Certified correlations of the spin-(3/2, ½) XX bond-alternating chain with a staggered field along z

Each cell n ∈ ℤ has spins aₙ and bₙ of lengths 3/2 and ½ (ħ = 1), and

H = Σₙ [aˣₙbˣₙ + aʸₙbʸₙ − 0.5 (bˣₙaˣₙ₊₁ + bʸₙaʸₙ₊₁) + 0.1 aᶻₙ − 0.1 bᶻₙ].

Bound the mean of O = bˣₙaˣₙ₊₁ + bʸₙaʸₙ₊₁, averaged over n, in every ground state, and then other correlations.

Bounds, including those on probabilities, are rounded outwards (lower ones down, upper ones up). Widths and probabilities come from the printed bounds.

The spectrum of O runs from −1 to 1. A matrix-product state of bond dimension χ = 48 has energy at most U = −1.2808 per cell. A ground state of H is a trial state for H + tΣₙO, so if that operator's energy is at least L(t), then t⟨O⟩ ≥ L(t) − U.

For t = 0.5, that operator is the sum of the translates of

K = aˣ₁bˣ₁ + aʸ₁bʸ₁ + 0.1 aᶻ₁ − 0.1 bᶻ₁.

The cluster also holds a₂, which this operator leaves free but the sectors count. The lowest sectors of K begin at −√101/10 ≈ −1.005 for total Sᶻ = −3/2, −√101/10 ≈ −1.005 for −½, −√101/10 ≈ −1.005 for ½ and −√101/10 ≈ −1.005 for 3/2. So ⟨O⟩ ≥ (−1.005 + 1.2808)/0.5 ≥ 0.551.

For t = −2, take

K = aˣ₁bˣ₁ + aʸ₁bʸ₁ − 2.5 (bˣ₁aˣ₂ + bʸ₁aʸ₂) − 0.0125 aᶻ₁ + 0.1125 aᶻ₂ − 0.1 bᶻ₁.

The lowest sectors of K begin at −2.929 for total Sᶻ = −3/2, −3.107 for −½ and −3.088 for ½. So ⟨O⟩ ≤ (−3.107 + 1.2808)/(−2) ≤ 0.914.

Averaged over translations, any state's density matrix on the consecutive sites a₁, b₁, a₂, b₂, a₃, b₃ (written a₁…b₃) has equal marginals on its first and last four spins. Minimizing the energy over all such matrices, at round values of t picked with hindsight from the optimization below, gives:

t | L(t) | ⟨O⟩
−1 | −2.132 | ≤ 0.852
−0.5 | −1.700 | ≤ 0.839
−0.2 | −1.4528 | ≤ 0.860
0.1 | −1.2248 | ≥ 0.560
0.2 | −1.1557 | ≥ 0.625
0.5 | −1.005 | ≥ 0.551

With t optimized for each side, and shown rounded, the interval closes as follows. Each row rests on separate certificates, which are not printed. Widths are fractions of the operator's spectral range.

best cluster tried of each length, by L(0) | L(0) | best t (lower, upper) | ⟨O⟩ | width | time
a₁b₁a₂ | −1.333 | 0.387, −1.55 | 0.588 to 0.908 | 16% | 0.1 s
a₁…b₂ | −1.318 | 0.335, −0.97 | 0.607 to 0.896 | 14% | 0.2 s
a₁…a₃ | −1.301 | 0.265, −0.68 | 0.631 to 0.854 | 11% | 0.8 s
a₁…b₃ | −1.298 | 0.26, −0.45 | 0.631 to 0.838 | 10% | 2 s

Without any U, a₁…b₃ allows −1 to 1; with U = −1.136 (χ = 1), 0.277 to 0.941; with U = −1.2717 (χ = 2), 0.600 to 0.855.

The same method bounds other means. The last two columns, from the density matrix that gives L(0) and from the trial state, are uncertified.

operator | spectral range | proved on a₁…b₃ | width | at L(0) | trial state
aˣₙbˣₙ + aʸₙbʸₙ | 2 | −0.935 to −0.828 | 5.4% | −0.889 | −0.888
bˣₙaˣₙ₊₁ + bʸₙaʸₙ₊₁ | 2 | 0.631 to 0.838 | 10% | 0.747 | 0.731
aᶻₙ | 3 | −0.504 to 0.045 | 18% | −0.324 | −0.240
bᶻₙ | 1 | −0.055 to 0.111 | 17% | 0.029 | 0.033
(aᶻₙ)² | 2 | 0.457 to 0.864 | 20% | 0.673 | 0.662
aᶻₙbᶻₙ | 1.5 | −0.245 to −0.115 | 8.7% | −0.181 | −0.179
bᶻₙaᶻₙ₊₁ | 1.5 | −0.146 to −0.015 | 8.7% | −0.080 | −0.076
aᶻₙaᶻₙ₊₁ | 4.5 | −0.258 to 0.135 | 8.7% | −0.049 | −0.047
aˣₙaˣₙ₊₁ + aʸₙaʸₙ₊₁ | 5.606 | −2.425 to −1.885 | 9.6% | −2.189 | −2.113

These averages over n have consequences. The spins aₙ and bₙ are entangled for at least some n, as −0.828 < −0.75, the limit for separable states. The spin aₙ has z component ±3/2 with mean probability 10.3 to 30.7%. The signs of ⟨aᶻₙ⟩, ⟨bᶻₙ⟩ and ⟨aᶻₙaᶻₙ₊₁⟩ stay open.